Boundary terms in a cluster bound for the t–J model on the square bilayer at n = 1/2

Spin-½ electrons move on an infinite two-dimensional lattice with sites A and B in each cell, and the operators c are projected so that no site is doubly occupied. Each cell's bonds, with the far end's cell offset in brackets, are of two types:
  α: A–A(1,0), B–B(1,0), A–A(0,1), B–B(0,1), with t = 1, J = 0.2
  β (between the layers): A–B, with t = 0.7, J = 0.1
Each site has five bonds.

  H = Σ_bonds [−t T_ij + J(S_i·S_j − (1/4) n_i n_j)],

with T_ij = Σ_σ (c†_iσ c_jσ + h.c.), n_i = n_i↑ + n_i↓ and S_i the spin at i. There are n = 1/2 electrons per site, or 1 per cell, and e is the ground-state energy per site.

Take the cluster A00 A01 B01 A02 A10 A11, with sites numbered 1 to 6 in that order. Sites are named by position, so B10 is site B of cell (1,0). Which equalities between the means of equivalent operators raise its lower bound on e most, once the weights of H's own terms are optimized?

Bounds are rounded outwards (lower ones down, upper ones up). Gaps and percentages come from the printed numbers.

Averaging a ground state over the lattice's symmetries keeps its energy and gives equivalent terms equal means. All sites are equivalent. So if a cluster operator h has the same total coefficient, for each type of term, as one cell of H − μ Σ n_i, then 2e − μ = ⟨h⟩, which is at least the lowest level λ of h over all sectors of particle number and Sᶻ. Each bound has its own best μ, and a cluster's means refer to a mixture of the lowest states of h with the right density. The cluster has the bonds α 12 15 24 26 56, β 23. Equal weights give
  h = −0.8(T_12 + T_15 + T_24 + T_26 + T_56) − 0.7 T_23 + 0.16(S_1·S_2 + S_1·S_5 + S_2·S_4 + S_2·S_6 + S_5·S_6) − 0.04(n_1 n_2 + n_1 n_5 + n_2 n_4 + n_2 n_6 + n_5 n_6) + 0.1 S_2·S_3 − 0.025 n_2 n_3 − μ[(1/3)(n_1 + n_2 + n_3 + n_4 + n_5 + n_6)],
and e ≥ −1.4572 at μ ≈ 0.00. The largest sector has 90 states. Some of the means that should agree are (uncertified)
  T_12 0.528, T_15 0.683, T_24 0.593, T_26 0.528, T_56 0.683;
  S_1·S_2 −0.061, S_1·S_5 −0.106, S_2·S_4 −0.068, S_2·S_6 −0.061, S_5·S_6 −0.106;
  n_1 n_2 0.210, n_1 n_5 0.159, n_2 n_4 0.173, n_2 n_6 0.210, n_5 n_6 0.159;
  n_1 0.521, n_2 0.514, n_3 0.451, n_4 0.474, n_5 0.519, n_6 0.521.
The optimized weights, at μ = 0.06, round to
  h = −2.14(T_12 + T_26)/2 − 1.07(T_15 + T_56)/2 − 0.79 T_24 − 0.7 T_23 + 0.37(S_1·S_2 + S_2·S_6)/2 + 0.12(S_1·S_5 + S_5·S_6)/2 + 0.31 S_2·S_4 + 0.1 S_2·S_3 + 0.62(n_1 n_2 + n_2 n_6)/2 − 1.51(n_1 n_5 + n_5 n_6)/2 + 0.69 n_2 n_4 − 0.025 n_2 n_3 + 0.22(n_1 + n_6)/2 − 0.62 n_2 − 0.04 n_3 − 0.43 n_4 + 0.75 n_5.
With 0, 1, 2, … electrons the lowest levels are about 0.00, −2.24, −2.854, −2.883, −2.855, −2.60, −0.71. The proved minimum gives e ≥ [−2.8829 + 0.06]/2 ≥ −1.4115.

Upper bounds come from trial states. Uncorrelated sites, filled at random, have energy −9/320. A Fermi sea with one fixed spin direction on each site (a net spin of 0.25 per site) gives e ≤ −0.8679. Separate strips holding 4/5 of the bonds, in matrix-product states of bond dimension 120, give e ≤ −0.8649. A gap is the distance from a lower bound to −0.8679, relative to the energy −9/320 + 0.8679 ≈ 0.8398 gained over the uncorrelated sites.

If operators F and G are equivalent in the lattice, a multiple of F − G may be added to h, and the best one forces ⟨F⟩ = ⟨G⟩. We write S_ij = ½ c†_i σ c_j + h.c. (σ being the Pauli matrices). For the five types of operator whose means disagree most, among simple ones on up to three orbitals, imposing just the most violated relation gives
  T_34 − T_36, with mean 0.443: e ≥ −1.3913;
  T_16 − T_25, with mean 0.326: e ≥ −1.3754;
  n_2 T_34 − n_2 T_36, with mean 0.278: e ≥ −1.3889;
  n_5 T_16 − n_6 T_25, with mean 0.242: e ≥ −1.3793;
  n_6 T_34 − n_1 T_36, with mean 0.237: e ≥ −1.3929.
Each step below makes such trials and keeps the best, reoptimizing all coefficients. An arrow is a translation, and ~ another symmetry.
step | F | G | their sites | ⟨F⟩, ⟨G⟩ before | both after | lower bound | its rise as a share of the starting gap
1 | T_16 | T_25 | A00 A11 ~ A01 A10 | 0.568, 0.242 | 0.360 | −1.3754 | 6.6%
2 | n_2 T_34 | n_2 T_13 | A01 B01 A02 ~ A01 A00 B01 | 0.313, 0.053 | 0.151 | −1.3659 | 1.7%
3 | n_2 T_13 | n_2 T_36 | A01 A00 B01 ~ A01 B01 A11 | 0.151, −0.008 | 0.082 | −1.3609 | 0.9%
4 | S_6·S_24 | S_1·S_56 | A11 A01 A02 ~ A00 A10 A11 | −0.095, −0.150 | −0.132 | −1.3578 | 0.6%
5 | S_4·S_16 | S_1·S_46 | A02 A00 A11 ~ A00 A02 A11 | −0.024, −0.077 | −0.051 | −1.3560 | 0.3%
6 | n_1 n_3 | n_3 n_4 | A00 B01 ~ B01 A02 | 0.242, 0.201 | 0.235 | −1.3537 | 0.4%
7 | S_6·S_25 | S_2·S_16 | A11 A01 A10 ~ A01 A00 A11 | −0.108, −0.138 | −0.123 | −1.3505 | 0.6%
8 | S_6·S_23 | S_4·S_23 | A11 A01 B01 ~ A02 A01 B01 | −0.051, −0.075 | −0.063 | −1.3498 | 0.1%
9 | S_4·S_26 | S_2·S_56 | A02 A01 A11 ~ A01 A10 A11 | −0.114, −0.138 | −0.134 | −1.3491 | 0.1%
10 | S_1·S_25 | S_2·S_46 | A00 A01 A10 → A01 A02 A11 | −0.111, −0.140 | −0.127 | −1.3458 | 0.6%
11 | S_6·S_12 | S_2·S_15 | A11 A00 A01 ~ A01 A00 A10 | −0.109, −0.137 | −0.123 | −1.3434 | 0.4%
12 | n_1 T_35 | n_6 T_35 | A00 B01 A10 ~ A11 B01 A10 | 0.005, −0.035 | −0.016 | −1.3426 | 0.1%
13 | S_1·S_26 | S_6·S_15 | A00 A01 A11 ~ A11 A00 A10 | −0.115, −0.134 | −0.123 | −1.3413 | 0.2%
14 | S_6·S_45 | S_2·S_45 | A11 A02 A10 ~ A01 A02 A10 | −0.087, −0.109 | −0.103 | −1.3406 | 0.1%
15 | n_5 T_46 | n_4 T_25 | A10 A02 A11 ~ A02 A01 A10 | 0.221, 0.197 | 0.204 | −1.3401 | 0.1%

At step 10 the largest mismatch, 0.047 between n_3 T_46 and n_3 T_16, would have gained 0.0003, against 0.0033 for the one kept.

Optimizing the weights of H's terms imposes 17 relations and gives −1.4115. Whole families add to that:
family | more relations | lower bound | share of that gap closed
+ S_k·S_ij | 32 | −1.3458 | 12%
+ n_k T_ij | 32 | −1.3550 | 10%
+ n_k S_i·S_j | 32 | −1.3601 | 9.5%
+ T_ij | 4 | −1.3624 | 9.0%
+ S_i·S_j | 4 | −1.3728 | 7.1%
+ n_i n_j | 4 | −1.4021 | 1.7%
+ n_k n_i n_j | 9 | −1.4030 | 1.6%
+ the families on up to two orbitals together | 12 | −1.3579 | 10%
+ the families on up to three orbitals together | 117 | −1.3305 | 15%
The single families' largest mismatches at the optimized weights are S_6·S_24 −0.090 against S_1·S_56 −0.216; n_2 T_34 0.313 against n_2 T_13 0.035; n_1 S_4·S_6 0.000 against n_4 S_1·S_6 −0.058; T_34 0.640 against T_36 0.197; S_4·S_6 −0.022 against S_1·S_6 −0.162; n_1 n_3 0.208 against n_3 n_4 0.176; n_1 n_2 n_5 0.052 against n_1 n_5 n_6 0.034.
The last row took 2 s from a warm start, and the 15 chosen relations reach 88% of its gain over their starting point.

The gap 0.4626 of the best bound splits among the terms of H by the difference of their uncertified means:
term | coefficient per site | mean in the bound | in the best trial state | part of the gap
T_ij on α bonds | −2 | 0.5556 | 0.3825 | 0.3462
S_i·S_j on α bonds | 0.4 | −0.0746 | 0.0534 | 0.0512
T_ij on β bonds | −0.35 | 0.4702 | 0.2945 | 0.0615
Three smaller terms, not listed, make up 0.0037.

Result: −1.3305 ≤ e ≤ −0.8679, a gap of 55%. The lower bound comes from adding the families on up to three orbitals together, by a separate certificate that is not shown.